Three lower bounds compared for a quadratic-plus-cubic potential on the line

(a) A particle on the line has H = −d²/dx² + V with V = 4|x|³ − x²/2 (ħ²/2m = 1). E₀ is its lowest energy among odd states. Bound E₀ by a solvable potential, by a factorization and by Temple's inequality.
(b) As in (a), with V = 4|x|³ − 2x².

Bounds are rounded outwards (lower ones down, upper ones up), and energy variances are rounded up. Gaps, percentages and ratios of misses come from the rounded numbers as printed.

(a) Writing ψ = xf(|x|) makes f a radial function in 3 dimensions, with ∇²f = f″ + 2f′/x and weight x². Below, x stands for |x|.

The harmonic potential V₀ = 4x² has levels eₙ = 2(4n + 3). Since
  V − V₀ + 27/32 = 4x³ − 9x²/2 + 27/32 = (x − 3/4)²(4x + 3/2) ≥ 0
min–max gives E₀ ≥ 6 − 27/32 = 165/32.

For real W(x), integrating ‖f′ + Wf‖² by parts gives H = A†A + U, with A = d/dx + W and U = V + div W − W², where div W = W′ + 2W/x (it is enough to treat f that vanish near x = 0). As A†A ≥ 0, E₀ ≥ inf U, and a number lies under U if the difference can be written with no negative term. With W = kx + b + a/x, U = 4x³ − (k² + 1/2)x² − 2bkx − 2ak − b² + 3k + (2b − 2ab)/x + (a − a²)/x², and inf U is largest near a = 0.109, b = −0.466 and k = 2.59. For W = 13x/5 − 1/2 + 1/(8x),
  div W = 39/5 − 1/x + 1/(8x²) and W² = 169x²/25 − 13x/5 + 9/10 − 1/(8x) + 1/(64x²)
  U = 4x³ − 363x²/50 + 13x/5 + 69/10 − 7/(8x) + 7/(64x²)
  x²(U − 27/5) = 4x⁵ − 363x⁴/50 + 13x³/5 + 3x²/2 − 7x/8 + 7/64 = (x − 1/4)²[(x − 7/8)²(4x + 761/1600) + (2023/1600)(x − 135/136)²] + (63/800)(x − 1/3)² ≥ 0
so E₀ ≥ 27/5 = 5.4.

Let E₁ be the next level in this sector. The harmonic potential V₀ = 25x²/4 has levels eₙ = (5/2)(4n + 3). Since
  V − V₀ + 23/8 = 4x³ − 27x²/4 + 23/8 = (x − 9/8)²(4x + 9/4) + 7/256 ≥ 0
min–max gives E₁ ≥ 35/2 − 23/8 = 117/8. If E₁ ≥ ρ, then (H − E₀)(H − ρ) ≥ 0, so a state of mean energy η < ρ and variance σ² gives Temple's bounds η − σ²/(ρ − η) ≤ E₀ ≤ η.

For f = (1 + 3x)φ with φ = e^(−3x), (H − 6)f = (12x⁴ + 5x³/2 − x²/2 − 45x + 21)φ. Averaging over the normalized φ², ⟨xⁿ⁺¹⟩/⟨xⁿ⟩ = (n + 3)/6, so ⟨x⟩ = 1/2, ⟨x²⟩ = 1/3, ⟨x³⟩ = 5/18, ⟨x⁴⟩ = 5/18, ⟨x⁵⟩ = 35/108, ⟨x⁶⟩ = 35/81, ⟨x⁷⟩ = 35/54 and ⟨x⁸⟩ = 175/162. Then
  ‖f‖² = ⟨9x² + 6x + 1⟩ = 3 + 3 + 1 = 7
  (f, (H − 6)f) = ⟨36x⁵ + 39x⁴/2 + x³ − 271x²/2 + 18x + 21⟩ = 35/3 + 65/12 + 5/18 − 271/6 + 9 + 21 = 79/36
  ‖(H − 6)f‖² = ⟨144x⁸ + 60x⁷ − 23x⁶/4 − 2165x⁵/2 + 1117x⁴/4 + 150x³ + 2004x² − 1890x + 441⟩ = 1400/9 + 350/9 − 805/324 − 75775/216 + 5585/72 + 125/3 + 668 − 945 + 441 = 40301/324
so η = 6 + (79/36)/7 = 1591/252 and σ² = (40301/324)/7 − (79/252)² < 17.7. Thus E₀ ≥ 1591/252 − 17.7/(117/8 − 1591/252) > 4.18.

So 5.40 ≤ E₀ ≤ 6.32, a gap of 16% of the height above the bottom of the well (5.69). Numerically (uncertified) E₀ ≈ 5.688. On the same scale the lower bounds 5.15, 5.40 and 4.18 miss it by 9.5%, 5.1% and 27%, and the upper by 11%. Here the factorization comes 0.538/0.288 ≈ 1.9 times closer than the solvable potential.

(b) The harmonic potential V₀ = 4x² has levels eₙ = 2(4n + 3). Since
  V − V₀ + 2 = 4x³ − 6x² + 2 = (x − 1)²(4x + 2) ≥ 0
min–max gives E₀ ≥ 6 − 2 = 4.

With W = kx + b + a/x, U = 4x³ − (k² + 2)x² − 2bkx − 2ak − b² + 3k + (2b − 2ab)/x + (a − a²)/x², and inf U is largest near a = 0.150, b = −0.603 and k = 2.40. For W = 9x/4 − 1/2 + 1/(8x),
  div W = 27/4 − 1/x + 1/(8x²) and W² = 81x²/16 − 9x/4 + 13/16 − 1/(8x) + 1/(64x²)
  U = 4x³ − 113x²/16 + 9x/4 + 95/16 − 7/(8x) + 7/(64x²)
  x²(U − 69/16) = 4x⁵ − 113x⁴/16 + 9x³/4 + 13x²/8 − 7x/8 + 7/64 = (x − 1/4)²[(x − 7/8)²(4x + 9/8) + (13/16)(x − 1)²] + (1/512)(x − 5/4)² + 7/4096 ≥ 0
so E₀ ≥ 69/16 > 4.31.

With the same comparison to V₀ = 4x², min–max gives E₁ ≥ 14 − 2 = 12.

For f = (1 + 3x)φ with φ = e^(−3x), (H − 5)f = (12x⁴ − 2x³ − 2x² − 42x + 22)φ. Averaging over the normalized φ², ⟨xⁿ⁺¹⟩/⟨xⁿ⟩ = (n + 3)/6, so ⟨x⟩ = 1/2, ⟨x²⟩ = 1/3, ⟨x³⟩ = 5/18, ⟨x⁴⟩ = 5/18, ⟨x⁵⟩ = 35/108, ⟨x⁶⟩ = 35/81, ⟨x⁷⟩ = 35/54 and ⟨x⁸⟩ = 175/162. Then
  ‖f‖² = ⟨9x² + 6x + 1⟩ = 3 + 3 + 1 = 7
  (f, (H − 5)f) = ⟨36x⁵ + 6x⁴ − 8x³ − 128x² + 24x + 22⟩ = 35/3 + 5/3 − 20/9 − 128/3 + 12 + 22 = 22/9
  ‖(H − 5)f‖² = ⟨144x⁸ − 48x⁷ − 44x⁶ − 1000x⁵ + 700x⁴ + 80x³ + 1676x² − 1848x + 484⟩ = 1400/9 − 280/9 − 1540/81 − 8750/27 + 1750/9 + 200/9 + 1676/3 − 924 + 484 = 9452/81
so η = 5 + (22/9)/7 = 337/63 and σ² = (9452/81)/7 − (22/63)² < 16.6. Thus E₀ ≥ 337/63 − 16.6/(12 − 337/63) > 2.85.

So 4.31 ≤ E₀ ≤ 5.35, a gap of 22% of the height above the bottom of the well (4.73). Numerically (uncertified) E₀ ≈ 4.651. On the same scale the lower bounds 4.00, 4.31 and 2.85 miss it by 14%, 7.2% and 38%, and the upper by 15%. Here the factorization comes 0.651/0.341 ≈ 1.9 times closer than the solvable potential.